Choosing moments to bound the energy of a triangular prism in the Hubbard model

The six sites have one orbital each, and the nine bonds are 1–2–3, 4–5–6, 1–3, 1–4, 2–5, 3–6 and 4–6. The Hamiltonian is H = −t Σ hᵢⱼ + U Σ nᵢ↑nᵢ↓, where hᵢⱼ = Σσ (c†ᵢσ cⱼσ + h.c.) hops along a bond. Here t = −1 and U = 4, so energies are in units of |t|.

E₀ is the lowest energy of this finite lattice model with eight electrons. Which of 10 families of constraints raise a lower bound on it most cheaply?

Bounds are rounded outwards (lower ones down, upper ones up). Unless stated otherwise, gaps and percentages come from the printed numbers.

The one-electron levels are −2 (twice), 0 (twice), 1 and 3, so eight free electrons close a shell below a gap of 1.000, at a total of −8.00. With the interaction, the best determinant found, which breaks spin symmetry with |n↑ − n↓| up to 0.46, gives E₀ ≤ 2.49350, and a numerical eigenvector of spin 0 over 225 determinants gives E₀ ≤ 1.66704. Their difference, 0.82646, serves as the correlation energy.

A ground state makes the matrix ⟨A†B⟩ positive semidefinite for A, B in any list of operators, and has ⟨A†(Σnᵢ − 8)⟩ = 0, so the least ⟨H⟩ under these conditions is a lower bound. The first list has 1, cᵢσ, nᵢ, nᵢ↑nᵢ↓, cᵢ↑cᵢ↓, the spins Sᵢ and their adjoints. Averaging over spin rotations and the 12 permutations of the sites that preserve H leaves 20 unknown moments, and the bound is −0.00001. No state has the optimal moments found. They make site 1 empty, single and double with probabilities p₀ = 0.000, p₁ = 0.667 and p₂ = 0.333, for which Cauchy–Schwarz limits √(⟨h₁₂⟩² + ⟨h₁₃⟩² + ⟨h₁₄⟩²) to √(8p₁)(√p₀ + √p₂) = 1.33, yet they have √(1.333² + 1.333² + 0.000²) = 1.89.

At site 1 the equations of motion are
  [c₁↑, H] = c₂↑ + c₃↑ + c₄↑ + 4n₁↓c₁↑,
  [n₁↓c₁↑, H] = 4n₁↓c₁↑ + (n₁↓c₂↑ − S⁻₁c₂↓ + c†₂↓c₁↑c₁↓) + (n₁↓c₃↑ − S⁻₁c₃↓ + c†₃↓c₁↑c₁↓) + (n₁↓c₄↑ − S⁻₁c₄↓ + c†₄↓c₁↑c₁↓).
They suggest some of these 10 candidates, each taken together with adjoints, spin-rotated images and i ↔ j:
- Hubbard operators: nᵢ↓cᵢ↑ on the 6 sites
- singlet pairs: cᵢ↑cⱼ↓ − cᵢ↓cⱼ↑ on the 9 bonds
- triplet pairs: cᵢ↑cⱼ↑ on the 9 bonds
- spin-dressed electrons: Sᶻᵢcⱼ↑ + S⁻ᵢcⱼ↓ on the 9 bonds
- charge-dressed electrons: nᵢcⱼ↑ on the 9 bonds
- electron triples: cᵢ↑cᵢ↓cⱼ↑ on the 9 bonds
- spin-dressed Hubbard operators: Sᶻᵢ(nⱼ↓ − ½)cⱼ↑ + S⁻ᵢ(nⱼ↑ − ½)cⱼ↓ on the 9 bonds
- distant spin dressings: Sᶻᵢcₖ↑ + S⁻ᵢcₖ↓ on the 6 pairs i, k two bonds apart
- three-site operators: the spin-½ parts of c†cc, one factor per site, on the 14 connected triples
- four-site density matrices: ρ ⪰ 0 on the 15 connected sets of four

Each round tries every candidate left. The table gives the share of the remaining gap that it closes, and in brackets the moments that it adds. Of those that close at least 2% and a third of the round's largest share, the best per added moment is kept. A row ends when its family is kept. We stop after five rounds. Figures for sets whose bounds aren't printed use unrounded values.

candidate | round 1 | round 2 | round 3 | round 4 | round 5
Hubbard operators | 75% (6)
singlet pairs | 38% (12) | 0% (10) | 7% (10) | 0% (10) | 0% (8)
triplet pairs | 0% (5) | 0% (5) | 0% (5) | 0% (5) | 0% (3)
spin-dressed electrons | 0% (25) | 78% (26) | 73% (32)
charge-dressed electrons | 26% (24) | 31% (25) | 40% (36) | 46% (38)
electron triples | 0% (25) | 0% (21) | 0.2% (21) | 0% (19) | 0% (17)
spin-dressed Hubbard operators | 0% (29) | 29% (26) | 47% (40) | 33% (46) | 20% (61)
distant spin dressings | 0% (14) | 66% (16)
three-site operators | 12% (161) | 50% (186) | 70% (206) | 92% (198) | 97% (171)
four-site density matrices | 88% (1002) | 98% (996) | 98% (980) | 94% (948) | 98% (910)

round | added | moments | largest block | seconds for the kept set | E₀ ≥ | gap/correlation energy
1 | Hubbard operators | 26 | 4 | 0.03 | 1.24313 | 51%
2 | distant spin dressings | 42 | 7 | 0.05 | 1.52423 | 17%
3 | spin-dressed electrons | 74 | 12 | 0.1 | 1.62855 | 4.7%
4 | charge-dressed electrons | 112 | 17 | 0.1 | 1.64611 | 2.5%
5 | three-site operators | 283 | 38 | 0.8 | 1.66631 | 0.088%

The spin-dressed electrons work together with the Hubbard operators: they raise the bound by under 0.001 in round 1, but by 0.329 in round 2. Once the spin-dressed electrons are in, the gain from spin-dressed Hubbard operators falls from 0.068 to 0.013. Leaving one family out of the final set multiplies its gap by 274 (Hubbard operators), 1.70 (distant spin dressings), 8.1 (spin-dressed electrons), 4.5 (charge-dressed electrons) and 29 (three-site operators).

Here are some uncertified moments of the optima found, beside the symmetry-averaged trial state's. Spin correlations are left out where the energy needn't fix them yet.

moment | round 1 | round 2 | round 5 | trial state
⟨n₁↑n₁↓⟩ | 0.359 | 0.367 | 0.375 | 0.375
⟨h₁₂⟩ | −1.062 | −1.131 | −1.181 | −1.181
⟨h₁₄⟩ | −0.329 | −0.168 | −0.084 | −0.084
⟨S₁·S₂⟩ | – | – | −0.215 | −0.215
⟨S₁·S₄⟩ | – | – | −0.031 | −0.031

With the multipliers checked in interval arithmetic, the families kept give 1.66631 ≤ E₀ ≤ 1.66704. For other values of U, here is the bracket with the first list and Hubbard operators, and the share of it that one more family closes.

U | −8 | −2 | 1 | 2 | 8 | 16
E₀ ≤ | −34.560 | −13.726 | −5.415 | −2.965 | 10.373 | 26.971
E₀ ≥ | −35.068 | −13.958 | −5.480 | −3.155 | 9.667 | 26.048
singlet pairs | 0% | 0% | 0% | 0% | 0% | 0%
triplet pairs | 0% | 0% | 0% | 0% | 0% | 0%
spin-dressed electrons | 7% | 28% | 83% | 81% | 72% | 64%
charge-dressed electrons | 34% | 38% | 56% | 44% | 23% | 21%
electron triples | 0% | 0% | 0% | 0% | 0% | 0%
spin-dressed Hubbard operators | 7% | 22% | 42% | 36% | 32% | 42%
distant spin dressings | 10% | 49% | 71% | 71% | 52% | 33%
three-site operators | 16% | 50% | 92% | 70% | 39% | 29%
four-site density matrices | 98% | 98% | 98% | 98% | 98% | 97%